Ranking seven arrangements of He₄⁶⁺ at R = 1.25 bohr

Two electrons (three for doublets and quartets) move in the continuum around fixed charges Z = 2, 2, 2 and 2. In atomic units Ĥ is the sum of h = −∇²/2 − ΣZ/r for each electron and the Coulomb energies among the electrons and among the centres. With R = 1.25, the shapes are:
(a) He(2), He(3) and He(4) form an equilateral triangle, at a distance R from He(1) at its centre (D3h)
(b) He(1), He(2), He(3) and He(4) go round a square of side R (D4h, in the xy plane, with He(1) at (0.88, 0, 0))
(c) He(1), He(2), He(3) and He(4) form a regular tetrahedron of edge R (Td)
(d) He(1), He(2), He(3) and He(4) go round a rhombus of side R, whose angle at He(1) is 60° (D2h, in the xy plane, with He(1) at (1.08, 0, 0) and He(2) at (0, 0.63, 0))
(e) He(1), He(2), He(3) and He(4) go round a rhombus of side R, whose angle at He(1) is 75° (D2h, in the xy plane, with He(1) at (0.99, 0, 0) and He(2) at (0, 0.76, 0))
(f) He(2), He(3) and He(4) are each a distance R from He(1), in three perpendicular directions (C3v)
(g) He(2), He(3) and He(4) form an equilateral triangle of side R, and He(1) is 3R/2 from each of them (C3v)
How are their lowest singlets, triplets, doublets and quartets ordered?

Bounds are rounded outwards (lower ones down, upper ones up). Widths come from the printed bounds.

Each shape's own Coulomb energy, and certified bounds on its lowest one-electron levels, are:

shape | centres' energy | lower bounds on the levels of h
(a) | 3·4/1.25 + 3·4/2.165 ≈ 15.143 | 1a₁′ −6.872, 1e′ −5.339, 2a₁′ −4.448
(b) | 4·4/1.25 + 2·4/1.768 ≈ 17.325 | 1a₁g −7.296, 1eu −5.902, 1b₁g −4.607
(c) | 6·4/1.25 = 19.2 | 1a₁ −7.970, 1t₂ −5.858, 2a₁ −3.680
(d) | 5·4/1.25 + 4/2.165 ≈ 17.848 | 1ag −7.550, 1b₃u −5.984, 1b₂u −5.759
(e) | 4·4/1.25 + 4/1.522 + 4/1.983 ≈ 17.445 | 1ag −7.356, 1b₃u −5.943, 1b₂u −5.850
(f) | 3·4/1.25 + 3·4/1.7678 ≈ 16.388 | 1a₁ −7.177, 1e −5.546, 2a₁ −5.088
(g) | 3·4/1.25 + 3·4/1.875 = 16 | 1a₁ −7.116, 1e −5.353, 2a₁ −5.244

The electrons' repulsion is positive, so filling those levels gives a lower bound, called bare. Bazley's bound restores part of the repulsion, by the Cauchy–Schwarz inequality 1/r₁₂ ≥ (Q r₁₂ Q)⁻¹ on a set Q of orbital pairs. Correlated Gaussians give the upper bound. If that lies below Bazley's bound ρ on the next level of the same symmetry (or a later one, if several are treated together), their residual, weighted by the inverse kinetic energy, gives a third lower bound (Temple and Lehmann). The lowest singlet has no node and so is totally symmetric, while for other spins the lower bounds are taken over every symmetry and Gaussians are tried in the likeliest. The leading configurations' weights are uncertified. Energies below include the centres' own, unrounded. Each enclosure's width is divided by the difference between the table's highest and lowest upper bounds, and braces group overlapping enclosures.

singlet | lowest found | bare | Bazley | best enclosure | width
(a) | ¹A₁′ (1a₁′)² 96% | 1.398 | 2.469 | [2.5261204, 2.5261707] | 0.0027%
(b) | ¹A₁g (1a₁g)² 97% | 2.733 | 3.702 | [3.7381599, 3.7381739] | 0.00075%
(c) | ¹A₁ (1a₁)² 98% | 3.260 | 4.360 | [4.3980832, 4.3981125] | 0.0016%
(d) | ¹Ag (1ag)² 98% | 2.747 | 3.792 | [3.845819, 3.845945] | 0.0067%
(e) | ¹Ag (1ag)² 98% | 2.733 | 3.724 | [3.760477, 3.760591] | 0.0061%
(f) | ¹A₁ (1a₁)² 97% | 2.034 | 3.073 | [3.1264672, 3.1265352] | 0.0036%
(g) | ¹A₁ (1a₁)² 97% | 1.768 | 2.806 | [2.866299, 2.866332] | 0.0018%

So (a) < (g) < (f) < (b) < (e) < (d) < (c), with (a) the lowest of these by at least 0.3401283. Of 21 comparisons with the upper bounds, the bare bounds settle 6, Bazley's 20 and the best 21. Without the centres' energy the order is (c) < (d) < (e) < (b) < (f) < (g) < (a).

triplet | lowest found | bare | Bazley | best enclosure | width
(a) | ³E′ 1a₁′ 1e′ 99% | 2.931 | 3.596 | [3.609743, 3.609972] | 0.0089%
(b) | ³Eu 1a₁g 1eu over 99% | 4.127 | 4.822 | [4.8313740, 4.8313870] | 0.00051%
(c) | ³T₂ 1a₁ 1t₂ over 99% | 5.372 | 6.158 | [6.1703636, 6.1704084] | 0.0017%
(d) | ³B₃u 1ag 1b₃u 99% | 4.313 | 5.008 | [5.0247229, 5.0248135] | 0.0035%
(e) | ³B₃u 1ag 1b₃u over 99% | 4.146 | 4.834 | [4.8443926, 4.8444687] | 0.0030%
(f) | ³E 1a₁ 1e over 99% | 3.665 | 4.353 | [4.375929, 4.376218] | 0.011%
(g) | ³A₁ 1a₁ 2a₁ over 99% | 3.531 | 4.238 | [4.254224, 4.254366] | 0.0055%

So (a) < (g) < (f) < (b) < (e) < (d) < (c), with (a) the lowest of these by at least 0.644252. Of 21 comparisons with the upper bounds, the bare bounds settle 11, Bazley's 21 and the best 21. Without the centres' energy the order is (c) < (d) < (e) < (b) < (f) < (g) < (a).

doublet | lowest found | bare | Bazley | best enclosure | width
(b) | ²Eu | −3.169 | −0.634 | [−0.5660, −0.5541] | 0.84%
(c) | ²T₂ | −2.598 | 0.203 | [0.2583, 0.2819] | 1.7%
(f) | ²E | −3.512 | −1.013 | [−0.9346, −0.9065] | 2.0%
(g) | ²A₁ | −3.585 | −1.214 | [−1.13403, −1.12706] | 0.49%

No doublet was sought for (a), (d) or (e). For the others (g) < (f) < (b) < (c), with (g) the lowest of these by at least 0.19246. Of 6 comparisons with the upper bounds, the bare bounds settle 0, Bazley's 6 and the best 6. Without the centres' energy the order is (c) < (b) < (f) < (g).

quartet | lowest found | bare | Bazley | best enclosure | width
(b) | ⁴A₂g | −1.775 | 0.339 | [0.365200, 0.365930] | 0.042%
(c) | ⁴T₁ | −0.486 | 1.818 | [1.84236, 1.85162] | 0.54%
(f) | ⁴A₂ | −1.881 | 0.079 | [0.13023, 0.13255] | 0.13%
(g) | ⁴E | −1.822 | 0.185 | [0.2239, 0.2361] | 0.71%

No quartet was sought for (a), (d) or (e). For the others (f) < (g) < (b) < (c), with (f) the lowest of these by at least 0.09135. Of 6 comparisons with the upper bounds, the bare bounds settle 0, Bazley's 6 and the best 6. Without the centres' energy the order is (c) < (b) < (f) < (g).